Sums of squares for the XX ladder

Each cell n ∈ ℤ has two spins ½, with Pauli matrices (Xₙ, Yₙ, Zₙ) and (X′ₙ, Y′ₙ, Z′ₙ), and

H = Σₙ [XₙXₙ₊₁ + YₙYₙ₊₁ + X′ₙX′ₙ₊₁ + Y′ₙY′ₙ₊₁ + 1.5 (XₙX′ₙ + YₙY′ₙ)].

Bound the ground-state energy per cell, e, by writing H as a constant plus squares.

Bounds are rounded outwards (lower ones down, upper ones up), but values after ≈ are rounded to the nearest. Gaps come from the printed numbers.

Term by term, e ≥ −7. Anticommuting terms do better: (Y₁Y₂ + 1.5X₁X′₁)² = 3.25, (X₁X₂ + 1.5Y₁Y′₁)² = 3.25 and (X′₁X′₂ + Y′₂Y′₃)² = 2, so e ≥ −√3.25 − √3.25 − √2 ≥ −5.020.

A square A†A has a nonnegative mean, and a Pauli string's lies in [−1, 1]. Write ≃ for equality once summed over translates.
A = 4 + 3X₁X′₁ + Y₁Y₂ + 2Y′₁Y′₂ has A†A = 30 + 24X₁X′₁ + 8Y₁Y₂ + 16Y′₁Y′₂ + 4Y₁Y′₁Y₂Y′₂.
B = 6 + 5Y₁Y′₁ − Y₂Y′₂ + 4X′₁X′₂ has B†B = 78 + 60Y₁Y′₁ − 12Y₂Y′₂ + 48X′₁X′₂ − 10Y₁Y′₁Y₂Y′₂ ≃ 78 + 48Y₁Y′₁ + 48X′₁X′₂ − 10Y₁Y′₁Y₂Y′₂.
C = 3 + Y₂Y′₂ + Y₁Y₂ + 2X₂X₃ has C†C = 15 + 6Y₂Y′₂ + 6Y₁Y₂ + 12X₂X₃ + 2Y₁Y′₂ ≃ 15 + 6Y₁Y′₁ + 12X₁X₂ + 6Y₁Y₂ + 2Y₁Y′₂.
The summand of H is then ≃ (1/16) A†A + (1/48) B†B + (1/12) C†C − 19/4 − (1/6) Y₁Y′₂ − (1/24) Y₁Y′₁Y₂Y′₂, so e ≥ −19/4 − 1/6 − 1/24 = −119/24 ≈ −4.9583.

A better choice:
D = 10 + 2Y′₁Y₂ + 4Z′₁Z₂ − 2X₂X′₂ + 8Z₂Z′₂ + 7Y₁Y₂ + 7X₂X₃ has D†D = 286 + 28Y₁Y′₁ − 16X′₁X₂ + 40Y′₁Y₂ + 80Z′₁Z₂ − 40X₂X′₂ + 32Y₂Y′₂ + 160Z₂Z′₂ − 28X′₂X₃ + 140Y₁Y₂ + 64Z′₁Z′₂ + 140X₂X₃ ≃ 286 − 40X₁X′₁ + 60Y₁Y′₁ + 160Z₁Z′₁ − 44X′₁X₂ + 40Y′₁Y₂ + 80Z′₁Z₂ + 140X₁X₂ + 140Y₁Y₂ + 64Z′₁Z′₂.
E = 3 + 7X′₁X₂ + 6Y′₁Y₂ + 4Z′₁Z₂ + 5X₂X′₂ + 8Y₂Y′₂ − 6Z₂Z′₂ + 4X′₁X′₂ has E†E = 251 + 34X′₁X₂ − 20Y′₁Y₂ − 60Z′₁Z₂ + 182X₂X′₂ + 108Y₂Y′₂ − 116Z₂Z′₂ + 94X′₁X′₂ + 96Y′₁Y′₂ − 48Z′₁Z′₂ ≃ 251 + 182X₁X′₁ + 108Y₁Y′₁ − 116Z₁Z′₁ + 34X′₁X₂ − 20Y′₁Y₂ − 60Z′₁Z₂ + 94X′₁X′₂ + 96Y′₁Y′₂ − 48Z′₁Z′₂.
The summand of H is then ≃ 0.00714 D†D + 0.00981 E†E − 4.50435 + 0.00018 X₁X′₁ + 0.01212 Y₁Y′₁ − 0.00444 Z₁Z′₁ − 0.01938 X′₁X₂ − 0.0894 Y′₁Y₂ + 0.0174 Z′₁Z₂ + 0.0004 X₁X₂ + 0.0004 Y₁Y₂ + 0.07786 X′₁X′₂ + 0.05824 Y′₁Y′₂ + 0.01392 Z′₁Z′₂, so e ≥ −4.79809, after subtracting the sizes of the leftover strings.

Matrix-product states of bond dimension χ give e ≤ −4.005 (χ = 2), −4.128 (χ = 4), −4.151 (χ = 8) and −4.157 (χ = 16 to 32). From its unrounded means, the best has ⟨D†D⟩ = 41.3 and ⟨E†E⟩ = 18.16. With their weights these contribute 0.295 + 0.178 = 0.473 to its excess of about 0.641 over −4.79809, and the leftover strings the rest. The best product state found has −3.500, which puts the correlation energy at about 0.657. Gaps to −4.157 below are fractions of that.

A semidefinite program finds the best squares built from all strings, of limited length, in a window of sites (ordered 1, 1′, 2, …), with leftover terms of H bounded by their size:

most factors | most sites spanned | window | strings | e ≥ | gap | time
1 | 1 | 4 | 13 | −7 | 433% | 0.02 s
1 | 1 | 12 | 37 | −7 | 433% | 0.02 s
2 | 2 | 4 | 40 | −5.00001 | 128% | 0.02 s
2 | 2 | 10 | 112 | −4.707 | 84% | 0.09 s
2 | 3 | 6 | 100 | −4.437 | 43% | 0.07 s
3 | 3 | 4 | 112 | −5.00001 | 128% | 0.05 s
3 | 3 | 6 | 208 | −4.402 | 37% | 0.3 s
2 | 3 | 10 | 184 | −4.312 | 24% | 0.6 s
3 | 3 | 8 | 304 | −4.297 | 21% | 2 s
3 | 4 | 6 | 397 | −4.402 | 37% | 0.9 s
4 | 4 | 6 | 640 | −4.402 | 37% | 3 s

So −4.297 ≤ e ≤ −4.157. The lower bound comes from the row (3, 3, 8), by a separate certificate that is not printed.

uncertified mean | best row's optimum | trial state
XₙXₙ₊₁ | −0.549 | −0.496
YₙYₙ₊₁ | −0.549 | −0.496
X′ₙX′ₙ₊₁ | −0.549 | −0.496
Y′ₙY′ₙ₊₁ | −0.549 | −0.496
XₙX′ₙ | −0.701 | −0.724
YₙY′ₙ | −0.701 | −0.724
ZₙZ′ₙ | −0.439 | −0.476
X′ₙXₙ₊₁ | 0.476 | 0.441
Y′ₙYₙ₊₁ | 0.476 | 0.441